Quantum Max Cut on a graph with 7 vertices and 10 edges

On 7 qubits, hᵢⱼ = (1 − SWAPᵢⱼ)/2 projects on a singlet. Bound the top eigenvalue λ of Σ hᵢⱼ over the 10 edges 1–2, 2–3, 2–4, 2–6, 2–7, 3–4, 4–5, 4–7, 5–6, 6–7.

Bounds are rounded outwards (lower ones down, upper ones up). Percentages come from the printed bounds, and the share of λ that the matching achieves is rounded down.

Any state's score bounds λ from below. A maximum cut, {1,3,5,7} | {2,4,6}, misses 2–4, 2–6, and scores 8/2 as a product state. Singlets on the matching 1–2, 4–5, 6–7 leave 1/4 on the other edges, and score 3 + 7/4 = 4.75.

From above, a star of d edges has Σh ≤ (d+1)/2, so the positive parts of 2⟨h⟩ − 1 form a fractional matching. Its dual, yᵢ + yⱼ ≥ 1 with y = 1 on {2,4,6} (0 elsewhere), gives λ ≤ (10 + 3)/2 = 6.5.

Squares of Hermitian operators are nonnegative, and expand by h² = h and {hᵢⱼ, hᵢₖ} = (hᵢⱼ + hᵢₖ − hⱼₖ)/2.
  (7 − 4h₁₂ − 3h₂₃ − (h₂₄ + h₂₆) − 2h₂₇)² = 49 − 26h₁₂ − 21h₂₃ − 8(h₂₄ + h₂₆) − 15h₂₇ − 6h₁₃ − 2(h₁₄ + h₁₆) − 4h₁₇ − 1.5(h₃₄ + h₃₆) − 3h₃₇ − 0.5h₄₆ − (h₄₇ + h₆₇), weight 11
  (6 − 2h₂₄ − 3(h₃₄ + h₄₅ + h₄₇))² = 36 − 11h₂₄ − 15(h₃₄ + h₄₅ + h₄₇) − 3(h₂₃ + h₂₅ + h₂₇) − 4.5(h₃₅ + h₃₇ + h₅₇), weight 18
  (3 − 2(h₄₅ + h₅₆))² = 9 − 6(h₄₅ + h₅₆) − 2h₄₆, weight 3
  (5 − 2h₂₆ − 3(h₅₆ + h₆₇))² = 25 − 10h₂₆ − 13.5(h₅₆ + h₆₇) − 3(h₂₅ + h₂₇) − 4.5h₅₇, weight 20
  (2 − (h₂₇ + h₄₇ + h₆₇))² = 4 − 2(h₂₇ + h₄₇ + h₆₇) − 0.5(h₂₄ + h₂₆ + h₄₆), weight 4
The weighted sum is ≥ 0, with constant 11×49 + 18×36 + 3×9 + 20×25 + 4×4 = 1730. Dropping non-edges, each coefficient of −h should reach 288:
  1–2: 11×26 = 286, short by 2
  2–3: 11×21 + 18×3 = 285, short by 3
  2–4: 11×8 + 18×11 + 4×0.5 = 288
  2–6: 11×8 + 20×10 + 4×0.5 = 290
  2–7: 11×15 + 18×3 + 20×3 + 4×2 = 287, short by 1
  3–4: 11×1.5 + 18×15 = 286.5, short by 1.5
  4–5: 18×15 + 3×6 = 288
  4–7: 11×1 + 18×15 + 4×2 = 289
  5–6: 3×6 + 20×13.5 = 288
  6–7: 11×1 + 20×13.5 + 4×2 = 289
Since h ≤ 1, λ ≤ (1730 + 7.5)/288 < 6.0330.

Diagonalization certifies 5.64581 ≤ λ ≤ 5.64582. Measured from the lower end, the stars are 15% off and these squares 6.9%. At level k of a hierarchy, a semidefinite program finds the best sum of squares of degree-k polynomials in Paulis or swaps:
  Pauli level 1 (21 moments): λ ≤ 7.6094, 35% off
  swap level 1 (126 moments): λ ≤ 5.6766, 0.55% off
  Pauli level 2 (126 moments): λ ≤ 5.6508, 0.088% off
  swap level 2 (231 moments, 2 s): λ ≤ 5.64582, <0.001% off

Uncertified ⟨h⟩ at swap level 1 (in brackets, the top eigenstate): 0.81 (0.83) on 1–2, 0.58 (0.58) on 2–3, 0.25 (0.23) on 2–4, 0.36 (0.31) on 2–6, 0.31 (0.33) on 2–7, 0.54 (0.53) on 3–4, 0.65 (0.66) on 4–5, 0.71 (0.72) on 4–7, 0.79 (0.78) on 5–6, 0.66 (0.68) on 6–7.

Total spin 7/2 scores 0. For each lower total spin S, the top eigenvalue, and its bound from swap level 1 with ⟨hS²⟩ = S(S+1)⟨h⟩ imposed:
  S = 5/2, irrep [6,1], dimension 7 − 1 = 6: 3.097; bound 3.098
  S = 3/2, irrep [5,2], dimension 21 − 7 = 14: 4.924; bound 4.939
  S = 1/2, irrep [4,3], dimension 35 − 21 = 14: 5.646; bound 5.664
Only S = 1/2 has a bound reaching λ.

By the printed squares alone, the matching achieves 4.75/6.0330 ≥ 78.7% of λ.